A strict-correlation bound on the ground state of five electrons hopping on 5 sites of a face-centred cubic lattice

A finite lattice model has five spin-½ electrons, at most two per site. With coordinates in units of 1/√2, the sites are A (0,0,0), B (1,1,0), C (1,2,1), D (1,4,1), E (1,3,2). The Coulomb pair energy 60/r is rounded to w = 60, 42, 35, 30, 27, 23, 20 at squared distances r² = 1, 2, 3, 4, 5, 7, 9. A pair on one site has w = 90. An attraction −w to each of B and D (−90 on the site itself) gives the rounded site energies v = A −80, B −117, C −102, D −117, E −90. With n_i counting the particles on site i, the Hamiltonian is Ĥ = T + Σ v_i n_i + W, where W is the total repulsion and T hops with amplitude −t = −5 along the bonds AB, BC, CE, DE. E₀ is its lowest eigenvalue.

Bounds are rounded outwards (lower ones down, upper ones up). Gaps come from the printed numbers.

The pair energies are
   A  B  C  D  E
A 90 60 35 20 23
B    90 60 27 30
C       90 42 60
D          90 60
E             90

Upper bounds. Without hopping, the best configuration (list of occupied sites) is ABCDD, with repulsion 60 + 35 + 20 + 20 + 60 + 27 + 27 + 42 + 42 + 90 = 423 and site energy −533, so E₀ ≤ −110. A trial vector from diagonalizing 100 states of least |S_z| gives E₀ ≤ −119.77, with ⟨n⟩ = A 1.00, B 1.13, C 0.74, D 1.90, E 0.23. Gaps are relative to the 9.77 that hopping gains.

Lower bounds. For any potential u, Ĥ = (T + Σ (v_i + u_i) n_i) + (W − Σ u_i n_i). The first part describes free fermions, and is at least the sum of its lowest filled levels, which are rounded down here. The second is classical, and is at least its minimum over the 51 configurations.
1. Take u = 0. The filled levels sum to −2·119.22 − 2·117.89 − 102.23 = −576.45. The classical minimum is 408, at AACDE. So E₀ ≥ −168.45 (gap 498%).
2. Take u = −v, which leaves bare hopping. The filled levels sum to −2·8.67 − 2·5.00 + 0.00 = −27.34. The classical minimum is 423 − 533 = −110, at ABCDD. So E₀ ≥ −137.34 (gap 180%).
3. Take the mean field of the trial occupations, Σ_{j≠i} w_ij ⟨n_j⟩ + 45⟨n_i⟩, rounded and shifted: u = (1, 32, 49, 0, 45). The filled levels sum to −2·117.35 − 2·88.39 − 76.42 = −487.90. The classical minimum is 417 − 127 = 290, at ABCDE. So E₀ ≥ −197.90 (gap 800%).
4. Maximize over u, which is Kohn–Sham theory with the strictly correlated functional, and round: u = (0, 36, 25, 26, 19). The filled levels sum to −2·92.30 − 2·87.22 − 79.66 = −438.70. The classical minimum is 427 − 117 = 310, at ABBDE (tied with ABCDD and ABDDE). So E₀ ≥ −128.70 (gap 91%).

Before u is rounded, mixtures of the free ground states and of the classical minima share one density, A 1.00, B 1.10, C 0.77, D 1.90, E 0.23 (uncertified). The determinant of the filled levels is itself a trial state, with energy at most −107.9, which is worse than not hopping at all. The gap of 8.93 has two sources: the trial vector lies 5.14 above step 4's sum of levels and 3.79 above its classical minimum. Eight of the vector's likeliest configurations are
configuration | repulsion W | Σu | W − Σu above its minimum | probability
ABCDD | 423 | 113 | 0 | 0.619
ABDDE | 417 | 107 | 0 | 0.111
ABBDD | 448 | 124 | 14 | 0.109
ABCDE | 417 | 106 | 1 | 0.062
ABBDE | 427 | 117 | 0 | 0.028
AACDD | 414 | 77 | 27 | 0.020
BBCDD | 492 | 149 | 33 | 0.017
BBDDE | 468 | 143 | 15 | 0.0093

Changing the hopping, with u optimized anew and each gap relative to that hopping's gain:
t | E₀ ≥, with u = 0 | E₀ ≥, best u | E₀ ≤ | gap
1 | −162.3 | −113.10 | −110.53 | 485%
3 | −164.5 | −120.47 | −114.13 | 154%
5 | −168.5 | −128.70 | −119.77 | 91%
10 | −184.1 | −151.40 | −138.20 | 47%
30 | −276.0 | −255.70 | −232.13 | 19%
100 | −648.9 | −636.25 | −602.48 | 6.9%